Casimir inequalities for the spin-(1, 3/2) Heisenberg two-leg ladder

Each cell n ∈ ℤ has spins aₙ and bₙ of lengths 1 and 3/2 (ħ = 1), and

H = Σₙ [aₙ·aₙ₊₁ + bₙ·bₙ₊₁ + aₙ·bₙ].

Bound the ground-state energy per cell, e, in exact rationals by adding angular momenta.

Bounds and percentage ranges are rounded outwards (lower ends down, upper ends up), but a fraction's decimal after ≈ is rounded to the nearest. The gap and percentages come from the printed bounds.

Averaged over n, let x = ⟨aₙ·aₙ₊₁⟩, y = ⟨bₙ·bₙ₊₁⟩ and z = ⟨aₙ·bₙ⟩, so that e = x + y + z. A block here is two groups of spins, with one coupling inside each and one between them. The pairs in a group of total length A add up to [A(A + 1) − Σs(s + 1)]/2, and groups of lengths A ≥ B have a scalar product in [−B(A + 1), AB]. A block's lowest level is a linear inequality on the means, and a linear program combines these.

Single bonds give x ≥ −2, y ≥ −15/4 and z ≥ −5/2, so e ≥ −2 − 15/4 − 5/2 = −33/4 = −8.25.

Blocks of three spins:
- a₁·(b₁ + a₂) ≥ −1×(5/2 + 1), so x + z ≥ −7/2 (the last optimum had −9/2).
- b₂·(b₁ + b₃) ≥ −3/2×(3 + 1), so y ≥ −3 (was −15/4).
Then e = (x + z) + y ≥ −7/2 − 3 = −13/2 = −6.5. An optimal point is x = −5/4, y = −3, z = −9/4.

Blocks of four spins:
- a₂·(a₁ + b₂ + a₃) ≥ −1×(7/2 + 1), so 2x + z ≥ −9/2 (was −19/4).
- b₂·(b₁ + a₂ + b₃) ≥ −3/2×(4 + 1), so 2y + z ≥ −15/2 (was −33/4).
Then e = (1/2)(2x + z) + (1/2)(2y + z) ≥ −9/4 − 15/4 = −6. An optimal point is x = −3/2, y = −3, z = −3/2. Such blocks of five or six gain nothing in x, y and z alone.

All two-group blocks of up to six among seven consecutive spins (ordered a₁, b₁, a₂, …), with 10 unknowns, stay at −6.

From above, take products of blocks in which two groups at full length are coupled to their least total spin. The projection theorem gives the moments, and a bond between blocks has their product. Periods of 1, 2, 3 and 4 cells were searched.
- Single spins, repeated every two cells: point a₁, b₂ up and b₁, a₂ down. Then x = −1, y = −9/4 and z = −3/2, so e ≤ −19/4 = −4.75.
- Pairs: nothing lower was found.
- Up to five spins, repeated every four cells: couple a₁ + b₂ + a₃ (spin 7/2) with a₂ to total spin 5/2, pointing up, so that, for example, ⟨a₂·b₂⟩ = −27/14, ⟨a₁·a₂⟩ = −9/7, ⟨bᶻ₂⟩ = 135/98, ⟨aᶻ₁⟩ = 45/49 and ⟨aᶻ₂⟩ = −5/7; couple b₃ + a₄ + b₅ (spin 4) with b₄ to total spin 5/2, pointing down, so that, for example, ⟨a₄·b₄⟩ = −15/8, ⟨b₃·b₄⟩ = −45/16, ⟨aᶻ₄⟩ = −25/28, ⟨bᶻ₃⟩ = −75/56 and ⟨bᶻ₄⟩ = 15/14. Then x = (−2×9/7 − 2×1125/1372)/4 = −2889/2744, y = (−2×10125/5488 − 2×45/16)/4 = −3195/1372 and z = (−2×3375/2744 − 27/14 − 15/8)/4 = −17187/10976, so e ≤ −54303/10976 ≈ −4.9474.

Numerically, locally translation-invariant density matrices on 7 spins certify e ≥ −5.869 (2 s for the best cluster tried), and a matrix-product state of bond dimension 32 certifies e ≤ −5.678 (0.8 s). The gap between the rational bounds −6 and −54303/10976 is 1.053, about 19% of |e| ≈ 5.678. By the numerical bounds, the rational lower bound's own error is 12 to 31% of that gap.

The matrix-product state has x = −1.200, y = −2.623 and z = −1.856 (uncertified). Its excess over −6, which includes its own error, is the sum of each inequality's slack times its multiplier:

inequality | slack | multiplier | product
2x + z ≥ −9/2 | 0.244 | 1/2 | 0.122
2y + z ≥ −15/2 | 0.398 | 1/2 | 0.199

These products, from the rounded means, add up to 0.321.

With coupling J on the z bonds, e = x + y + Jz. Other blocks then matter too:
- a₂·(a₁ + a₃) ≥ −1×(2 + 1), so x ≥ −3/2.

J | optimal x, y, z | e ≥
0 to 1 | −3/2, −3, −3/2 | −9/2 − (3/2)J
1 to 4 | −1, −5/2, −5/2 | −7/2 − (5/2)J